Gap of a valence-bond solid of spins 3/2 and 1

An infinite chain repeats the sites A, B, C, of spins 3/2, 1, 3/2. H = Σhᵢ has P(5/2) on AB, 3P(5/2) on BC and P(2) + P(3) on CA, where P(J) projects two neighbours on total spin J. Bound the bulk gap Δ.

All bounds are rounded outwards (lower ones down, upper ones up). The percentage width comes from the printed bounds, as does the percentage after “at least”, which is rounded down.

The ground state Ω has n = 1, 1, 2 spin-½ singlets on AB, BC, CA, which caps J at 3/2, 3/2, 1, and is unique by the AKLT argument. With x = Sᵢ·Sᵢ₊₁:
AB: J = 1/2, 3/2, 5/2 has x = −5/2, −1, 3/2, so h = (2x + 5)(x + 1)/20
BC: J = 1/2, 3/2, 5/2 has x = −5/2, −1, 3/2, so h = 3(2x + 5)(x + 1)/20
CA: J = 0, 1, 2, 3 has x = −15/4, −11/4, −3/4, 9/4, so h = −(4x + 15)(4x + 11)(x − 3)/360

Upper bounds. The single mode ΣuᵢSᵢᶻΩ is orthogonal to Ω. Sᵢᶻ raises a bond's total spin J by at most 1, so the bond costs K|uᵢ − uᵢ₊₁|², with K the product of the top J's probability, the mean squared matrix element and the first penalty. Correlations are ⟨SᵢᶻSⱼᶻ⟩ = (Sᵢ+1)(Sⱼ+1)/3 times −n/(n+2) for each bond between.
bond | J: probability | squared element | K | −n/(n+2)
AB | 1/2: 4/9, 3/2: 5/9 | 3/2 → 5/2: 3/10 | 1/6 | −1/3
BC | 1/2: 4/9, 3/2: 5/9 | 3/2 → 5/2: 3/10 | 1/2 | −1/3
CA | 0: 3/8, 1: 5/8 | 1 → 2: 2/3 | 5/12 | −1/2
For uᵢ = (−1)ⁱ a cell has energy 13/3 and squared norm 512/51, so Δ ≤ 221/512. Multiplying uᵢ by 3, 1, 0 on A, B, C changes these to 83/12 and 1331/68, so Δ ≤ 0.354. Optimizing a plane wave that alters Ω's matrix-product tensors on 1, 2, 3, 4 sites (9, 30, 108, 336 parameters, 0.4 s) gives Δ ≤ 0.353, 0.3311, 0.3291, 0.3289 at a phase per cell of π. On 3 sites, waves with Sᶻ = 0, 1, 2 give 0.3291, 0.3291, 0.800.

On three sites the penalized spins of the two bonds overlap by 6j symbols. The lowest sectors of h₁ + h₂ with several states in which both bonds can be penalized:
sites | total spin | bond spins | overlaps | least nonzero level
ABC | 1 | 5/2 × 5/2 | [[1/10]] | 100E² − 400E + 297 = 0, E = (20 − √103)/10
ABC | 2 | 5/2 × 5/2 | [[3/10]] | 100E² − 400E + 273 = 0, E = (20 − √127)/10
ABC | 3 | 5/2 × 5/2 | [[3/5]] | 25E² − 100E + 48 = 0, E = (10 − 2√13)/5
BCA | 1 | 5/2 × 2 | [[√5/10]] | 20E² − 80E + 57 = 0, E = (20 − √115)/10
BCA | 2 | 5/2 × 2,3 | [[√35/10,√2/10]] | (E − 1)(100E² − 400E + 189) = 0, E = (20 − √211)/10
BCA | 3 | 5/2 × 2,3 | [[2√5/5,√5/5]] | 1
CAB | 1 | 2 × 5/2 | [[√5/10]] | 20E² − 40E + 19 = 0, E = (10 − √5)/10
CAB | 2 | 2,3 × 5/2 | [[√35/10], [√2/10]] | (E − 1)(100E² − 200E + 63) = 0, E = (10 − √37)/10
CAB | 3 | 2,3 × 5/2 | [[2√5/5], [√5/5]] | 1
Over all sectors, listed or not, the nonzero levels are at least 0.5577 on ABC; 0.5474 on BCA; 0.3917 on CAB. As H² ≥ Σ(hᵢ + hᵢ₊₁)² − Σhᵢ², and h² is at most its largest weight times h, H² ≥ γH holds with γ, set by BC, equal to 0.5577 + 0.5474 − 3, which is not positive.

Lower bounds. Let εₘ be the least nonzero level of m consecutive terms with open ends. Terms more than 1 apart commute, so their products are ≥ 0, and ‖h‖ ≤ 3. Squaring the block and adding its translates, as Knabe did, then gives Δ ≥ (mεₘ − 3)/(m − 1), which no length below makes positive. Gosset and Mozgunov's weights j(m + 1 − j) on the terms give (28/27)(ε₆ − 9/28) at m = 6. More flexibly, a semidefinite program makes Σᵢⱼhᵢhⱼ/(m − |i − j|) − γΣhᵢ/m + Y⊗1 − 1⊗Y ≥ 0 on the block, where Y acts on the excited states of m − 1 terms, within each total spin. Over all translates Y cancels and only distant products are missing, so H² ≥ γH and Δ ≥ γ.
m | largest matrix | εₘ ≥ | its total spin and sites | Gosset–Mozgunov | unknowns in Y | γ | seconds
2 | 3 | 0.3917 | 2, CAB | none | 4 | fails (≈ −0.28) | 0.3
3 | 9 | 0.3917 | 2, BCAB | none | 36 | 0.240 | 0.1
4 | 30 | 0.3785 | 5/2, ABCAB | none | 336 | 0.3198 | 0.3
5 | 81 | 0.3596 | 2, CABCAB | none | 3247 | 0.3276 | 9.5
6 | 276 | 0.3541 | 2, BCABCAB | 0.0338 | – | not run | 0.5

What mattered at m = 4. Each version of that inequality is limited by a worst block state (uncertified), whose products at distance 0, 1, … add up to about the best γ, in units of its energy. With Y = 0 it has 8, 47, 39, 6% of its energy on successive terms, whereas Y forces equal shares, on average over where the block starts.
version | % of its energy in the leading parts of h | products by distance | γ
Y = 0 | CA(2): 46, AB(5/2): 39, BC(5/2): 14, CA(3): 1 | 1.268, −1.217, 0.090, 0.0003 | 0.141
no products beyond distance 1 | CA(2): 43, AB(5/2): 39, BC(5/2): 17, CA(3): 1 | 1.332, −1.200 | 0.131
full | CA(2): 47, AB(5/2): 42, BC(5/2): 11, the rest: <1 | 1.213, −0.971, 0.076, 0.003 | 0.3198

So 0.3276 ≤ Δ ≤ 0.3289, a width of 0.40% of the upper bound. The bound from the best explicit u above is too high by at least 7.6%.